Bounds on the magnetization curve of the spin-1 Heisenberg antiferromagnet on the breathing pyrochlore lattice, J = (1, 1/4)

Spins 1 sit on the infinite breathing pyrochlore lattice. Its 3D cell has four sites (A1 to A4), and A2(0,0,1) is A2 shifted by (0,0,1) cells. Each cell's twelve bonds form two symmetry classes:
class 1, J₁ = 1: A1–A2, A1–A3, A1–A4, A2–A3, A2–A4, A3–A4 (making tetrahedra)
class 2, J₂ = 1/4: A1–A2(0,0,1), A1–A3(0,−1,0), A1–A4(−1,0,0), A2–A3(0,−1,−1), A2–A4(−1,0,−1), A3–A4(−1,1,0) (making tetrahedra)
H = Σ J Sᵢ·Sⱼ − h Σ Sᶻᵢ counts each bond once, with ħ = 1. Bound the ground-state energy per site e at every h ≥ 0, and the field h* at which all spins become polarized.

Decimal bounds and ranges are rounded outwards (lower ends down, upper ends up). Gaps come from the rounded bounds.

Let c₁, c₂ be the mean of ⟨S·S⟩ over each class, and m that of ⟨Sᶻ⟩. Then e = (3/2)c₁ + (3/8)c₂ − hm. A piece with total spin T has Tᶻ ≤ T, so any rising line under its levels, plotted against T, is an operator inequality in Tᶻ. Averaged over the piece's symmetry copies, it holds for these means in any state. S₁, S₂, … are a piece's spins as listed, and a sum of spins shares its letter with its quantum number.

The bond A1–A2 has levels −2, −1, 1 at T = 0, 1, 2, so c₁ ≥ max[−2, 2m − 2, 4m − 3].
The bond A1–A2(0,0,1) likewise gives c₂ ≥ max[−2, 2m − 2, 4m − 3].
(a) On the tetrahedron {A1, A2, A3, A4}, T = S₁+S₂+S₃+S₄ gives S₁·S₂ + S₁·S₃ + S₁·S₄ + S₂·S₃ + S₂·S₄ + S₃·S₄ = (1/2)T(T+1) − 4. Its lowest level for each T is −4, −3, −1, 2, 6 at T = 0, 1, 2, 3, 4, and Tᶻ averages to 4m. So
  6c₁ ≥ max[−4, 4m − 4, 8m − 5, 12m − 7, 16m − 10].
(b) The tetrahedron {A1, A2(0,0,1), A3(0,−1,0), A4(−1,0,0)} has the levels of (a), and Tᶻ averages to 4m. So
  6c₂ ≥ max[−4, 4m − 4, 8m − 5, 12m − 7, 16m − 10].

Minimizing e under these, with c₁ ≤ 1, c₂ ≤ 1 and |m| ≤ 1, gives a broken line:
h | optimal c₁, c₂ | optimal m | e ≥
0 to 5/4 | −2/3, −2/3 | 0 | −5/4
5/4 to 5/2 | −1/2, −1/2 | 1/4 | −15/16 − (1/4)h
5/2 to 15/4 | −1/6, −1/6 | 1/2 | −5/16 − (1/2)h
15/4 to 5 | 1/3, 1/3 | 3/4 | 5/8 − (3/4)h
above 5 | 1, 1 | 1 | 15/8 − h
As e is concave in h, and its slope is at least −1, only the corners need proof, each by a positive combination of the inequalities:
  h = 0: e = (3/2)c₁ + (3/8)c₂ ≥ −1 − 1/4 = −5/4
  h = 5/4: e = (1/2)(3c₁ − 2m) + (1/8)(3c₂ − 2m) ≥ −1 − 1/4 = −5/4
  h = 5/2: e = (1/2)(3c₁ − 4m) + (1/8)(3c₂ − 4m) ≥ −5/4 − 5/16 = −25/16
  h = 15/4: e = (3/2)(c₁ − 2m) + (3/8)(c₂ − 2m) ≥ −7/4 − 7/16 = −35/16
  h = 5: e = (1/2)(3c₁ − 8m) + (1/8)(3c₂ − 8m) ≥ −5/2 − 5/8 = −25/8

Trial states give upper bounds. In the cone state the spins have azimuth 0° at A1, 0° at A2, 180° at A3, 180° at A4 in every cell, and one polar angle θ. So e ≤ −(5/8) sin²θ + (15/8) cos²θ − h cos θ, which is least at cos θ = (1/5)h, up to 1.
State 1 has each class-1 tetrahedron at its lowest level with T = Tᶻ = 0: c₁ = −2/3, c₂ = 0 and m = 0, so e ≤ −1.
State 2 has each class-1 tetrahedron at its lowest level with T = Tᶻ = 1, shared equally by its sites: c₁ = −1/2, c₂ = 1/16 and m = 1/4, so e ≤ −93/128 − (1/4)h.
State 3 has each class-1 tetrahedron at its lowest level with T = Tᶻ = 2, shared equally by its sites: c₁ = −1/6, c₂ = 1/4 and m = 1/2, so e ≤ −5/32 − (1/2)h.
State 4 has each class-1 tetrahedron at its lowest level with T = Tᶻ = 3, shared equally by its sites: c₁ = 1/3, c₂ = 9/16 and m = 3/4, so e ≤ 91/128 − (3/4)h.
State 5 has all spins up: c₁ = 1, c₂ = 1 and m = 1, so e ≤ 15/8 − h.

The pieces are added one at a time below. Gaps are relative to 1.000, the size of the trial energy at h = 0. The last column is what the inequalities allow once e is at most the trial energy, before that is rounded.
h | e ≥ from bonds | with (a) | with (b) | e ≤ | gap | m over its saturated value
0 | −3.750 | −1.750 | −1.250 | −1.000 (state 1) | 25% | ≤ 0.20
1 | −3.750 | −1.750 | −1.250 | −1.000 (state 1) | 25% | ≤ 0.38
2 | −3.750 | −1.813 | −1.438 | −1.226 (state 2) | 21% | ≤ 0.55
3 | −3.750 | −2.125 | −1.813 | −1.656 (state 3) | 16% | 0.23 to 0.71
4 | −3.875 | −2.625 | −2.375 | −2.289 (state 4) | 8.6% | 0.48 to 0.84

Above h = 5 the lower bound equals the polarized state's energy, so h* ≤ 5. The cone is lower than that state up to h = 5. So h* = 5 exactly.